The Hartree–Fock weight in triplet MgC, from energy moments

MgC has a bond of 2.09 Å, with z pointing from Mg to C. Ĥ is the Coulomb Hamiltonian of 6 electrons (12 more are frozen) in 8 orbitals: 5σ² 6σ² 2π² of Hartree–Fock (ROHF) in cc-pVTZ, and the 4 virtual combinations closest to the ANO-RCC-MB space. Its rounded integrals define a finite-basis problem, not the continuum one. Energies are in mEh, with totals counted from E(ROHF) = −237.295 Eh. The spin-averaged Fock levels are 5σ −699 (83% on C), 6σ −261 (66% on Mg), 2π −107 (94% on C), 7σ 32 (54% on Mg), 3π 102 (94% on Mg) and 8σ 278 (64% on Mg). Percentages are uncertified weights of orbitals on atoms and, below, of vectors in excitations i → a of the ROHF determinant (only the largest are listed).

ψ is the lowest of 384 ³A₂ states (in C₂v), with energy E₀. Bound w = |⟨Φ|ψ⟩|², for the ROHF determinant Φ, from its Lanczos coefficients a_k (diagonal) and b_k, which encode its energy moments, and a sharp floor under the second level. Bounds are rounded outwards. Widths are taken from the printed bounds; other table entries, intermediate steps and diagnostics use unrounded values.

As exceptions, (V/D)², the share of the variance and the share of the slack come from the printed numbers.

The second ³A₂ level (73% 6σ → 7σ), rounded down, is β = 5. A verified Cholesky factorization of Ĥ − β plus a rank-one term proves that only ψ lies below it (this step needs the whole matrix, and is not timed below). So w is Φ's whole weight below 5. These are the heaviest excitations in ψ, each with the norm V and mean energy D of its part of ĤΦ, and the first-order weight (V/D)² (all uncertified):
excitation | coupling V | energy D | (V/D)² | weight in ψ
6σ² → 7σ² | 96 | 242 | 0.16 | 0.097
6σ → 7σ | 24 | 39 | 0.38 | 0.096
6σ 2π → 7σ 3π | 65 | 453 | 0.021 | 0.017
2π → 3π | 0 | – | 0 | 0.011
6σ → 8σ | 0.4 | 301 | 1.8×10⁻⁶ | 0.011

Their V² make up 37% of the variance, b₁² = 193.69². With a₁ = 0, Cantelli's inequality gives w ≥ 5²/(5² + 193.69²) ≈ 0.00066. Next, a₂ = 713.97, so the Ritz values are 356.985 ∓ √(356.985² + 193.69²) = −49.16 and 763.13. As E₀ is below the first, averaging (Ĥ − 763.13)² in Φ gives w ≤ (193.69² + 763.13²)/812.29² ≈ 0.940 (Gauss). For the other side, the pivots of the Lanczos matrix minus β start from d₁ = −5, with d₂ = 713.97 − 5 + 193.69²/5 = 8212.1. Closing the chain with a* = β + b₂²/d₂ = 5 + 476.71²/8212.1 = 32.7 makes β an eigenvalue, with the levels −247.8, 5 and 989.4 (Gauss–Radau) and the lowest eigenvector (1, −1.2792, 2.1744). No spectrum with these moments has less weight below β (Chebyshev–Markov–Stieltjes), so w ≥ 1/(1 + 1.2792² + 2.1744²) ≈ 0.135.

Repeating this for 10 steps (0.6 ms to find a_k and b_k), the lowest levels also enclose E₀ (Lehmann, Ritz). The last column uses the uncertified w = 0.7166:
k | a_k | b_k | d_k | a* | E₀ ≥ | E₀ ≤ | w ≥ | w ≤ | width/(1 − w)
1 | 0 | 194 | −5 | −7498 | −7503.5 | 0 | 0 | 1 | 3.5
2 | 714 | 477 | 8212 | 33 | −247.8 | −49.1 | 0.135 | 0.940 | 2.8
3 | 1186 | 873 | 1153 | 665 | −141.9 | −63.0 | 0.300 | 0.892 | 2.1
4 | 2098 | 1123 | 1432 | 885 | −107.8 | −70.3 | 0.450 | 0.852 | 1.4
5 | 2387 | 1272 | 1502 | 1082 | −94.1 | −74.3 | 0.556 | 0.822 | 0.94
6 | 2278 | 1004 | 1195 | 848 | −87.4 | −77.2 | 0.630 | 0.794 | 0.58
7 | 1594 | 757 | 747 | 772 | −84.8 | −79.5 | 0.666 | 0.766 | 0.35
8 | 1598 | 784 | 826 | 750 | −83.6 | −80.8 | 0.688 | 0.747 | 0.21
9 | 1865 | 997 | 1115 | 896 | −82.8 | −81.3 | 0.702 | 0.738 | 0.13
10 | 1748 | 913 | 853 | 982 | −82.50 | −81.69 | 0.708 | 0.731 | 0.081

At k = 3, 70% of the slack is in the lower bound, whose spectrum puts 0.65 at 5. The true second level has 0.070, and the heaviest excited levels have 0.070 at 5 (73% 6σ → 7σ), 0.066 at 56 (32% 6σ → 7σ) and 0.033 at 125 (34% 6σ² → 7σ²), uncertified. Lowering β to −39 or −65 would leave w ≥ 0.029 or 0. Knowing E₀ = −82.21 would give Eckart's w ≥ 5/87.21 ≈ 0.057, and Gordon's w ≤ 1/(1 + (82.21/193.69)²) ≈ 0.848, and then [0.539, 0.787] at k = 2, [0.635, 0.761] at k = 3 and [0.675, 0.745] at k = 4.

Varying Mg–C, with new orbitals each time:
Mg–C | b₁ | a₂ | b₂ | β | w ≥ (Cantelli) | w at k = 2 | w later | heaviest excitation
1.80 Å | 211 | 764 | 534 | −3 | none | [0.092, 0.938] | [0.7197, 0.7229] at k = 13 | 11% 6σ² → 7σ²
2.09 Å | 194 | 714 | 477 | 5 | 0.0006 | [0.135, 0.940] | [0.7154, 0.7193] at k = 13 | 9.7% 6σ² → 7σ²
2.40 Å | 175 | 672 | 408 | 18 | 0.010 | [0.237, 0.944] | [0.7452, 0.7481] at k = 13 | 7.4% 6σ → 7σ
2.80 Å | 162 | 637 | 337 | 32 | 0.037 | [0.394, 0.946] | [0.8365, 0.8397] at k = 11 | 3.9% 6σ² → 7σ²
3.30 Å | 156 | 608 | 293 | 42 | 0.067 | [0.507, 0.945] | [0.8923, 0.8966] at k = 8 | 4.4% 6σ² → 3π²

So w is lower at 2.09 Å than at any other value shown.